Bounding H² instead of H: six Pauli strings on three qubits

Each site has a spin ½ with Pauli matrices X, Y, Z, and a string is a product of these. Enclose the lowest eigenvalue E₀ of
  (a) H = Y₁Z₂ − X₁X₃ + Z₁X₃ − Y₁Y₃ − X₂X₃ + Z₁Z₂Y₃
  (b) H = −Y₁Z₂ + 2X₁X₃ + 3Z₁X₃ − Y₁Y₃ + 2X₂X₃ − 2Z₁Z₂Y₃
  (c) H = −2Y₁Z₂ + X₁X₃ − Z₁X₃ + 2Y₁Y₃ − X₂X₃ + 2Z₁Z₂Y₃

Bounds are rounded outwards (lower ones down, upper ones up). Percentages come from the rounded numbers as printed.

(a) A sum Σ aP of mutually anticommuting strings squares to Σ a², so it is at least −√(Σ a²). Splitting the terms into such groups,
  Y₁Z₂ − X₁X₃ + Z₁X₃ ≥ −√(1 + 1 + 1) = −√3
  −Y₁Y₃ + Z₁Z₂Y₃ ≥ −√(1 + 1) = −√2
  −X₂X₃ ≥ −1
and E₀ ≥ −1 − √2 − √3 ≥ −4.1463.

In H², only commuting pairs leave cross terms:
  2(Y₁Z₂)(−Y₁Y₃) = −2Z₂Y₃
  2(−X₁X₃)(−Y₁Y₃) = −2Z₁Z₃
  2(−X₁X₃)(−X₂X₃) = 2X₁X₂
  2(−X₁X₃)(Z₁Z₂Y₃) = −2Y₁Z₂Z₃
  2(Z₁X₃)(−Y₁Y₃) = −2X₁Z₃
  2(Z₁X₃)(−X₂X₃) = −2Z₁X₂
  2(−X₂X₃)(Z₁Z₂Y₃) = −2Z₁Y₂Z₃
So H² = 6 − 2Z₂Y₃ − 2Z₁Z₃ + 2X₁X₂ − 2Y₁Z₂Z₃ − 2X₁Z₃ − 2Z₁X₂ − 2Z₁Y₂Z₃.

Grouping again,
  −2Z₁X₂ − 2Z₁Y₂Z₃ ≤ √(4 + 4) = 2√2
  −2X₁Z₃ − 2Z₁Z₃ − 2Y₁Z₂Z₃ − 2Z₂Y₃ ≤ √(4 + 4 + 4 + 4) = 4
  2X₁X₂ ≤ 2
Thus H² ≤ 12 + 2√2 and E₀ ≥ −3.8508.

For an upper bound, take the state (unnormalized, with Z = 1 on ↑):
  (2 − 4i)|↑↑↑⟩ − 5|↑↑↓⟩ + (−4 + i)|↑↓↑⟩ + (1 − 5i)|↑↓↓⟩ + (−5 − i)|↓↑↑⟩ + (−1 − 2i)|↓↑↓⟩ − 5i|↓↓↑⟩ + (−1 − i)|↓↓↓⟩ on sites 1, 2 and 3, with ⟨X₁X₃⟩ = 59/73, ⟨Y₁Z₂⟩ = −26/73, ⟨Y₁Y₃⟩ = 41/73, ⟨Z₁X₃⟩ = −31/73, ⟨X₂X₃⟩ = 58/73, ⟨Z₁Z₂Y₃⟩ = −53/73
This gives ⟨H⟩ = −26/73 − 59/73 − 31/73 − 41/73 − 58/73 − 53/73 = −268/73 ≤ −3.6712.

Hence −3.8508 ≤ E₀ ≤ −3.6712, a gap of 4.9% of the trial energy's depth below the spectrum's mean (at 0). Numerically (uncertified) E₀ ≈ −3.6853, so the lower bound has 92% of the slack.

(b) Grouping the terms,
  −Y₁Z₂ + 2X₁X₃ + 3Z₁X₃ ≥ −√(1 + 4 + 9) = −√14
  −Y₁Y₃ − 2Z₁Z₂Y₃ ≥ −√(1 + 4) = −√5
  2X₂X₃ ≥ −2
and E₀ ≥ −2 − √5 − √14 ≥ −7.9778.

The cross terms are
  2(−Y₁Z₂)(−Y₁Y₃) = 2Z₂Y₃
  2(2X₁X₃)(−Y₁Y₃) = 4Z₁Z₃
  2(2X₁X₃)(2X₂X₃) = 8X₁X₂
  2(2X₁X₃)(−2Z₁Z₂Y₃) = −8Y₁Z₂Z₃
  2(3Z₁X₃)(−Y₁Y₃) = −6X₁Z₃
  2(3Z₁X₃)(2X₂X₃) = 12Z₁X₂
  2(2X₂X₃)(−2Z₁Z₂Y₃) = −8Z₁Y₂Z₃
So H² = 23 + 2Z₂Y₃ + 4Z₁Z₃ + 8X₁X₂ − 8Y₁Z₂Z₃ − 6X₁Z₃ + 12Z₁X₂ − 8Z₁Y₂Z₃.

Grouping again,
  12Z₁X₂ − 6X₁Z₃ − 8Z₁Y₂Z₃ ≤ √(144 + 36 + 64) = 2√61
  4Z₁Z₃ − 8Y₁Z₂Z₃ + 2Z₂Y₃ ≤ √(16 + 64 + 4) = 2√21
  8X₁X₂ ≤ 8
Thus H² ≤ 31 + 2√21 + 2√61 and E₀ ≥ −7.469.

For an upper bound, take the state:
  (6 − 3i)|↑↑↑⟩ + (−1 + 6i)|↑↑↓⟩ − 7i|↑↓↑⟩ + (−5 + 4i)|↑↓↓⟩ + (−3 − 4i)|↓↑↑⟩ − 7|↓↑↓⟩ + (5 + i)|↓↓↑⟩ + (3 + 6i)|↓↓↓⟩ on sites 1, 2 and 3, with ⟨X₁X₃⟩ = −252/317, ⟨Y₁Z₂⟩ = 32/317, ⟨Y₁Y₃⟩ = 84/317, ⟨Z₁X₃⟩ = −188/317, ⟨X₂X₃⟩ = −304/317, ⟨Z₁Z₂Y₃⟩ = 246/317
This gives ⟨H⟩ = −32/317 + 2·(−252/317) + 3·(−188/317) − 84/317 + 2·(−304/317) − 2·(246/317) = −2284/317 ≤ −7.2050.

Hence −7.469 ≤ E₀ ≤ −7.2050, a gap of 3.7% of the trial energy's depth below the spectrum's mean (at 0). Numerically E₀ ≈ −7.2229, so the lower bound has 93% of the slack.

(c) Grouping the terms,
  −2Y₁Z₂ − Z₁X₃ + 2Z₁Z₂Y₃ ≥ −√(4 + 1 + 4) = −3
  −X₂X₃ + 2Y₁Y₃ ≥ −√(1 + 4) = −√5
  X₁X₃ ≥ −1
and E₀ ≥ −4 − √5 ≥ −6.2361.

The cross terms are
  2(−2Y₁Z₂)(2Y₁Y₃) = −8Z₂Y₃
  2(X₁X₃)(2Y₁Y₃) = −4Z₁Z₃
  2(X₁X₃)(−X₂X₃) = −2X₁X₂
  2(X₁X₃)(2Z₁Z₂Y₃) = 4Y₁Z₂Z₃
  2(−Z₁X₃)(2Y₁Y₃) = −4X₁Z₃
  2(−Z₁X₃)(−X₂X₃) = 2Z₁X₂
  2(−X₂X₃)(2Z₁Z₂Y₃) = −4Z₁Y₂Z₃
So H² = 15 − 8Z₂Y₃ − 4Z₁Z₃ − 2X₁X₂ + 4Y₁Z₂Z₃ − 4X₁Z₃ + 2Z₁X₂ − 4Z₁Y₂Z₃.

Grouping again,
  2Z₁X₂ − 4Z₁Y₂Z₃ ≤ √(4 + 16) = 2√5
  −4X₁Z₃ − 4Z₁Z₃ + 4Y₁Z₂Z₃ − 8Z₂Y₃ ≤ √(16 + 16 + 16 + 64) = 4√7
  −2X₁X₂ ≤ 2
Thus H² ≤ 17 + 2√5 + 4√7 and E₀ ≥ −5.6618.

For an upper bound, take the state:
  (2 + 6i)|↑↑↑⟩ + 7|↑↑↓⟩ + (6 + i)|↑↓↑⟩ + (1 + 7i)|↑↓↓⟩ − 6|↓↑↑⟩ + |↓↑↓⟩ − 6i|↓↓↑⟩ + i|↓↓↓⟩ on sites 1, 2 and 3, with ⟨X₁X₃⟩ = −81/125, ⟨Y₁Z₂⟩ = 71/125, ⟨Y₁Y₃⟩ = −87/125, ⟨Z₁X₃⟩ = 39/125, ⟨X₂X₃⟩ = 86/125, ⟨Z₁Z₂Y₃⟩ = −83/125
This gives ⟨H⟩ = −2·(71/125) − 81/125 − 39/125 + 2·(−87/125) − 86/125 + 2·(−83/125) = −5.504.

Hence −5.6618 ≤ E₀ ≤ −5.504, a gap of 2.9% of the trial energy's depth below the spectrum's mean (at 0). Numerically E₀ ≈ −5.5229, so the lower bound has 88% of the slack.